One hole at infinite repulsion on a graph of seven sites and eight bonds

Six electrons, at most one to a site, move with the hopping T for each spin, whose one-particle matrix is also called T. For this Hamiltonian H, enclose the lowest eigenvalue E₀, and compare it with the fully polarized states, for
  (a) T = −(2c₁†c₂ + c₂†c₃ + c₃†c₄ + c₃†c₅ + c₃†c₆ + c₅†c₆ + c₅†c₇ + c₆†c₇ + h.c.)
  (b) T = (c₁†c₂ + 2c₂†c₃ + 2c₃†c₄ + 2c₃†c₅ + 2c₃†c₆ + c₅†c₆ + c₅†c₇ + c₆†c₇ + h.c.)
  (c) T = (c₁†c₂ + 2c₂†c₃ + c₃†c₄ + 2c₃†c₅ + 2c₃†c₆ + c₅†c₆ + 2c₅†c₇ + 2c₆†c₇ + h.c.)
  (d) T = −(2c₁†c₂ + c₂†c₃ + c₃†c₄ + c₃†c₅ + c₃†c₆ + 2c₅†c₆ + c₅†c₇ + c₆†c₇ + h.c.)

Bounds are rounded outwards (lower ones down, upper ones up). Percentages come from the rounded numbers as printed.

(a) Split a state by the hole's site. Each hop maps one part unitarily onto another, so by Cauchy–Schwarz the energy is at least that of one particle whose amplitudes are the parts' norms, with every hopping negative (Nagaoka). For a positive vector, the least ratio of image to vector bounds that matrix from below. The negative hoppings map (10, 14, 20, 7, 18, 18, 13) to (−28, −40, −57, −20, −51, −51, −36), so E₀ ≥ −20/7 ≥ −2.8572.

Among polarized electrons the hole moves with −T. For the hole's amplitudes x in a polarized state, xᵀ(5/2 − T)x = (1/10)(5x₁ + 4x₂)² + (1/10)(2x₃ + 5x₄)² + (1/90)(9x₂ + 10x₃)² + (1/10)(2x₅ + 2x₆ + 5x₇)² + (1/210)(10x₃ + 21x₅ + 6x₆)² + (1/378)(10x₃ + 27x₆)² + (67/270)x₃², so no polarized state lies below −5/2.

Pair the electrons instead, in singlets (i,j) = (c†ᵢ↑c†ⱼ↓ + c†ⱼ↑c†ᵢ↓)/√2, and add up one pairing for each site of the hole:
hole | singlets | amplitude a
1 | (2,7)(3,4)(5,6) | 4
2 | (1,7)(3,4)(5,6) | 5
3 | (1,7)(2,4)(5,6) | 6
4 | (1,7)(2,3)(5,6) | 2
5 | (1,7)(2,4)(3,6) | 4
6 | (1,7)(2,4)(3,5) | 4
7 | (1,3)(2,4)(5,6) | −1
A hop moves one end of a singlet, and each loop of 2k sites by which two pairings differ gives their overlap a factor (−½)ᵏ⁻¹. The hops have the overlaps 1 on 1–2, 2–3, 3–4, 3–5, 3–6, 5–6; −1/2 on 5–7, 6–7. So ⟨H⟩ = −2Σ |Tᵢⱼ|·overlap·aᵢaⱼ/Σ aᵢ² = −2(40 + 30 + 12 + 24 + 24 + 16 + 2 + 2)/114 = −50/19 ≤ −2.6315, and no ground state is fully polarized.

Hence −2.8572 ≤ E₀ ≤ −2.6315, a gap of 8.6% of the trial energy's depth below the spectrum's mean (at 0). Numerically (uncertified) E₀ ≈ −2.6697, so the lower bound has 83% of the slack.

(b) The negative hoppings map (3, 11, 23, 11, 15, 15, 7) to (−11, −49, −104, −46, −68, −68, −30), so E₀ ≥ −68/15 ≥ −4.5334.

Here −T already has only negative hoppings, so a polarized state is a ground state. The amplitudes (1, 4, 9, 4, 6, 6, 3) go to (−4, −19, −40, −18, −27, −27, −12), and ⟨H⟩ = −872/195 ≤ −4.4717.

Hence −4.5334 ≤ E₀ ≤ −4.4717, a gap of 1.4% of the trial energy's depth below the spectrum's mean (at 0). Numerically E₀ ≈ −4.4757, so the lower bound has 94% of the slack.

(c) The negative hoppings map (3, 11, 25, 6, 23, 23, 19) to (−11, −53, −120, −25, −111, −111, −92), so E₀ ≥ −92/19 ≥ −4.8422.

Here −T already has only negative hoppings, so a polarized state is a ground state. The amplitudes (1, 4, 9, 2, 8, 8, 7) go to (−4, −19, −42, −9, −40, −40, −32), and ⟨H⟩ = −1340/279 ≤ −4.8028.

Hence −4.8422 ≤ E₀ ≤ −4.8028, a gap of 0.82% of the trial energy's depth below the spectrum's mean (at 0). Numerically E₀ ≈ −4.8082, so the lower bound has 86% of the slack.

(d) The negative hoppings map (6, 9, 18, 6, 23, 23, 14) to (−18, −30, −61, −18, −78, −78, −46), so E₀ ≥ −78/23 ≥ −3.3914.

For the hole's amplitudes x in a polarized state, xᵀ(5/2 − T)x = (1/10)(5x₁ + 4x₂)² + (1/10)(2x₃ + 5x₄)² + (1/90)(9x₂ + 10x₃)² + (1/10)(2x₅ + 2x₆ + 5x₇)² + (1/210)(10x₃ + 21x₅ + 16x₆)² + (1/1554)(10x₃ + 37x₆)² + (1493/3330)x₃², so no polarized state lies below −5/2.

Pair the electrons instead:
hole | singlets | amplitude a
1 | (2,7)(3,4)(5,6) | 2
2 | (1,7)(3,4)(5,6) | 3
3 | (1,7)(2,4)(5,6) | 5
4 | (1,7)(2,3)(5,6) | 2
5 | (1,7)(2,4)(3,6) | 6
6 | (1,7)(2,4)(3,5) | 6
7 | (1,3)(2,4)(5,6) | −2
The hops have the overlaps 1 on 1–2, 2–3, 3–4, 3–5, 3–6, 5–6; −1/2 on 5–7, 6–7. So ⟨H⟩ = −2(12 + 15 + 10 + 30 + 30 + 72 + 6 + 6)/118 = −181/59 ≤ −3.0677, and no ground state is fully polarized.

Hence −3.3914 ≤ E₀ ≤ −3.0677, a gap of 11% of the trial energy's depth below the spectrum's mean (at 0). Numerically E₀ ≈ −3.1448, so the lower bound has 76% of the slack.